How densely can fermions fill a Landau level with some angular momenta forbidden?

Spinless fermions occupy one Landau level of the infinite plane, with magnetic length 1, and m is a pair's relative angular momentum. We bound the greatest filling ν, in particles per flux quantum, at which (a) no pair has m = 1 or 9; (b) no pair has m = 1, 5 or 9; (c) no pair has m = 1, 3, 5, 7 or 9.

Ceilings on ν are rounded up, and ratios come from the printed numbers.

The guiding centres Rⱼ have a structure factor s = ⟨|Σⱼ exp(ik·Rⱼ)|²⟩/N ≥ 0, averaged over angles and without the mean density's peak. Write x = k² and [f] = ∫s f exp(−x/2) dx. A particle has on average aₘ = 2ν − 2(−1)ᵐ + [Lₘ] ≥ 0 partners of relative angular momentum m, with Laguerre's Lₘ(x). The statistics make aₘ = 0 for even m. A nonnegative function has a nonnegative moment, and adding amplitudes until only ν is left caps ν. Interval arithmetic proves each inequality for all x ≥ 0.

Those are the pair constraints. For three-fermion operators O, ⟨O†O + OO†⟩ ≥ 0 gives matrix conditions on the same unknowns. T2 is for a pair with odd m and a hole with angular momentum j about it, up to some m + j. Its diagonal is aₘ/4 + [ψ] ≥ 1, where ψ = 2(i!/(i + l)!) xˡ Lᵢ⁽ˡ⁾(x)² exp(−x/2), i = min(m, j) and l = |m − j|.

(a) a₁ = a₉ = 0. Laughlin's Π(zᵢ − zⱼ)¹¹ reaches ν = 1/11. Use T2 for m = 1 and j = 4, with ψ = (1/12)x³(4 − x)² exp(−x/2). The optimum with pair constraints alone violates it, with a₁/4 + [ψ] = 0.785.
W = 0.632L₀ + 0.2445L₁ + 0.134L₂ − 0.012L₄ + 0.003L₆ − 0.001L₈ − 0.001L₉ − 0.106ψ = 0.9995 − 0.4655x + 0.043x²/2 + 0.128x³/6 − 0.163x⁴/24 + 0.164x⁵/120 − 0.109x⁶/720 + 0.044x⁷/5040 − 0.01x⁸/40320 + 0.001x⁹/362880 − 0.106ψ ≥ 0

x | 0.5 | 1 | 2 | 3.4 | 7.1 | 10 | 16.2
W | 0.764 | 0.523 | 0.148 | 0.002 | 0.012 | 0.302 | 0.431

So 0 ≤ [W] + 0.106(a₁/4 + [ψ] − 1) = 0.919 − 1.999ν, and ν ≤ 0.4598.

(b) a₁ = a₅ = a₉ = 0. Laughlin's Π(zᵢ − zⱼ)¹¹ reaches ν = 1/11.
W = 0.238L₀ + 0.157L₁ + 0.22L₂ + 0.144L₄ + 0.107L₅ + 0.033L₆ + 0.033L₈ + 0.043L₉ + 0.025L₁₀ = 1 − 2.807x + 6.246x²/2 − 10.766x³/6 + 14.152x⁴/24 − 13.871x⁵/120 + 9.819x⁶/720 − 4.812x⁷/5040 + 1.545x⁸/40320 − 0.293x⁹/362880 + 0.025x¹⁰/3628800 ≥ 0

x | 0.5 | 1.2 | 2 | 3.2 | 5.7 | 10 | 15
W | 0.186 | 0.001 | 0.019 | 0.002 | 0.005 | 11.59 | 28.21

So 0 ≤ [W] = 0.772 − 2ν, and ν ≤ 0.3860.

(c) a₁ = a₃ = a₅ = a₇ = a₉ = 0. Laughlin's Π(zᵢ − zⱼ)¹¹ reaches ν = 1/11.
W = 0.2583L₀ + 0.183L₁ + 0.1489L₂ + 0.1145L₃ + 0.0918L₄ + 0.0689L₅ + 0.0527L₆ + 0.0364L₇ + 0.0251L₈ + 0.0136L₉ + 0.0068L₁₀ = 1 − 2.4982x + 4.7855x²/2 − 6.8627x³/6 + 7.3994x⁴/24 − 5.9823x⁵/120 + 3.5807x⁶/720 − 1.5428x⁷/5040 + 0.4535x⁸/40320 − 0.0816x⁹/362880 + 0.0068x¹⁰/3628800 ≥ 0

x | 0.5 | 1.2 | 2 | 4.2 | 9.2 | 15
W | 0.224 | 0.0003 | 0.044 | 0.0002 | 0.003 | 0.910

So 0 ≤ [W] = 0.3344 − 2ν, and ν ≤ 0.1672.

Optimized ceilings on ν follow, first from the pair constraints up to a given m, and last with one group of them left out.

Constraints | (a) | (b) | (c) | Time
m ≤ 9 | 0.4777 | 0.4496 | 0.2001 | 0.05 s
m ≤ 11 | 0.4716 | 0.3841 | 0.1667 | 0.05 s
m ≤ 15 | 0.4707 | 0.3756 | 0.1636 | 0.06 s
m ≤ 19 | 0.4679 | 0.3748 | 0.1608 | 0.06 s
pairs and T2 to 4 | 0.4587 | 0.3748 | 0.1608 | 0.07 s
pairs and T2 to 10 | 0.3937 | 0.3440 | 0.1589 | 0.2 s
pairs and T2 to 16 | 0.3776 | 0.2855 | 0.1512 | 0.8 s
m ≤ 19 without aₘ ≥ 0 | 0.4710 | 0.3770 | 0.1644 | –

So the greatest filling lies (a) between 1/11 and 0.3776, a ratio of 4.15; (b) between 1/11 and 0.2855, a ratio of 3.14; (c) between 1/11 and 0.1512, a ratio of 1.66. With pair constraints alone, the relaxations' optima begin with these uncertified amplitudes, where 0 means under 0.0005:

m | 1 | 3 | 5 | 7 | 9 | 11
(a) aₘ | 0 | 4.23 | 2.12 | 0.18 | 0 | 2.96
(b) aₘ | 0 | 3.34 | 0 | 1.76 | 0 | 4.10
(c) aₘ | 0 | 0 | 0 | 0 | 0 | 6.52